Ground state of a quantum graph with two independent loops and six Dirichlet ends

The wires are AB, BC, BD, BE, CF, DF, EG, EH, GI, GJ, IJ, CO, DO, EO, FO, IO, JO of length 1. On each, the Hamiltonian is −d²/dx². At an end marked O, ψ = 0. At the vertices A to J, ψ is continuous and its outgoing slopes add up to zero. Bound the lowest level λ₁.

Bounds are rounded outwards (lower ones down, upper ones up), and the tabulated energies are rounded up. Gaps come from the printed bounds.

The total length is 17, and cutting AB or EH would isolate a part from O, so rearrangement onto an interval with one free end gives λ₁ ≥ π²/1156 ≥ 0.00853.

The torsion function w solves −w″ = 1. Its vertex values, named after the vertices, obey Σ(own − neighbour's)/ℓ = Σℓ/2, summed over a vertex's wires, of lengths ℓ:

2A − 2B = 1
−A + 4B − C − D − E = 2
−2B + 6C − 2F = 3
−2B + 6D − 2F = 3
−B + 4E − G − H = 2
−2C − 2D + 6F = 3
−2E + 6G − 2I − 2J = 3
−2E + 2H = 1
−2G + 6I − 2J = 3
−2G − 2I + 6J = 3

So (A, B, C, D, E, F, G, H, I, J) = (936, 814, 558, 558, 716, 494, 724, 838, 545, 545)/244.

wire | ℓ | w, with x from the first end | maximum | ∫w | ∫w²
AB | 1 | 234/61 − x²/2 | 3.836 at A | 3.669 | 13.49
BC | 1 | 407/122 − 67x/122 − x²/2 | 3.336 at B | 2.895 | 8.47
BD | 1 | 407/122 − 67x/122 − x²/2 | 3.336 at B | 2.895 | 8.47
BE | 1 | 407/122 + 6x/61 − x²/2 | 3.341 at x = 6/61 | 3.219 | 10.37
CF | 1 | 279/122 + 29x/122 − x²/2 | 2.315 at x = 29/122 | 2.239 | 5.02
DF | 1 | 279/122 + 29x/122 − x²/2 | 2.315 at x = 29/122 | 2.239 | 5.02
EG | 1 | 179/61 + 65x/122 − x²/2 | 3.076 at x = 65/122 | 3.034 | 9.21
EH | 1 | 179/61 + x − x²/2 | 3.434 at H | 3.268 | 10.70
GI | 1 | 181/61 − 57x/244 − x²/2 | 2.967 at G | 2.684 | 7.25
GJ | 1 | 181/61 − 57x/244 − x²/2 | 2.967 at G | 2.684 | 7.25
IJ | 1 | 545/244 + x/2 − x²/2 | 2.359 at x = 1/2 | 2.317 | 5.37
CO | 1 | 279/122 − 109x/61 − x²/2 | 2.287 at C | 1.227 | 1.94
DO | 1 | 279/122 − 109x/61 − x²/2 | 2.287 at D | 1.227 | 1.94
EO | 1 | 179/61 − 297x/122 − x²/2 | 2.934 at E | 1.551 | 3.12
FO | 1 | 247/122 − 93x/61 − x²/2 | 2.025 at F | 1.096 | 1.54
IO | 1 | 545/244 − 423x/244 − x²/2 | 2.234 at I | 1.200 | 1.86
JO | 1 | 545/244 − 423x/244 − x²/2 | 2.234 at J | 1.200 | 1.86

For a positive function, the least value of −w″/w is a lower bound (Barta), so λ₁ ≥ 1/max w ≥ 0.2606. As a trial state, w gives λ₁ ≤ ∫w/∫w² ≈ 38.64/102.9, at most 0.3756.

Grounding one more vertex (ψ = 0 there) gives a lowest level of at most λ₂. The new torsion function peaks at 23/8 for A, 2.305 for B, 2.972 for C, 2.972 for D, 37/15 for E, 3.155 for F, 125/38 for G, 43/13 for H, 133/37 for I and 133/37 for J. With B grounded it has A = 1/2, C = 6/7, D = 6/7, E = 8/5, F = 15/14, G = 23/10, H = 21/10, I = 19/10, J = 19/10 and peaks on GI and on GJ, so Barta gives λ₂ ≥ 0.433.

With more digits, the energy of w is 38.642/102.89 ≈ 0.37557, and its variance is 17/102.89 − 0.37557² ≈ 0.02417. Temple's bound is 0.37557 − 0.02417/(0.433 − 0.37557), which leaves nothing. Each further step solves −v″ = w and replaces w by v. The table gives its energy and variance, and Temple's bound both with λ₂ ≥ 0.433 and with λ₂ ≥ 0.638, which an exact count of levels proves.

step | upper | variance | lower, with 0.433 | with 0.638 | smaller gap/upper | time so far
1 | 0.3756 | 0.02417 | no bound | 0.2834 | 25% | <1 ms
2 | 0.3683 | 0.00052 | 0.3602 | 0.3663 | 0.54% | 2 ms
3 | 0.36769 | 5.2×10⁻⁵ | 0.36689 | 0.36749 | 0.054% | 5 ms
4 | 0.3676105 | 8.1×10⁻⁶ | 0.367486 | 0.367580 | 0.0083% | 8 ms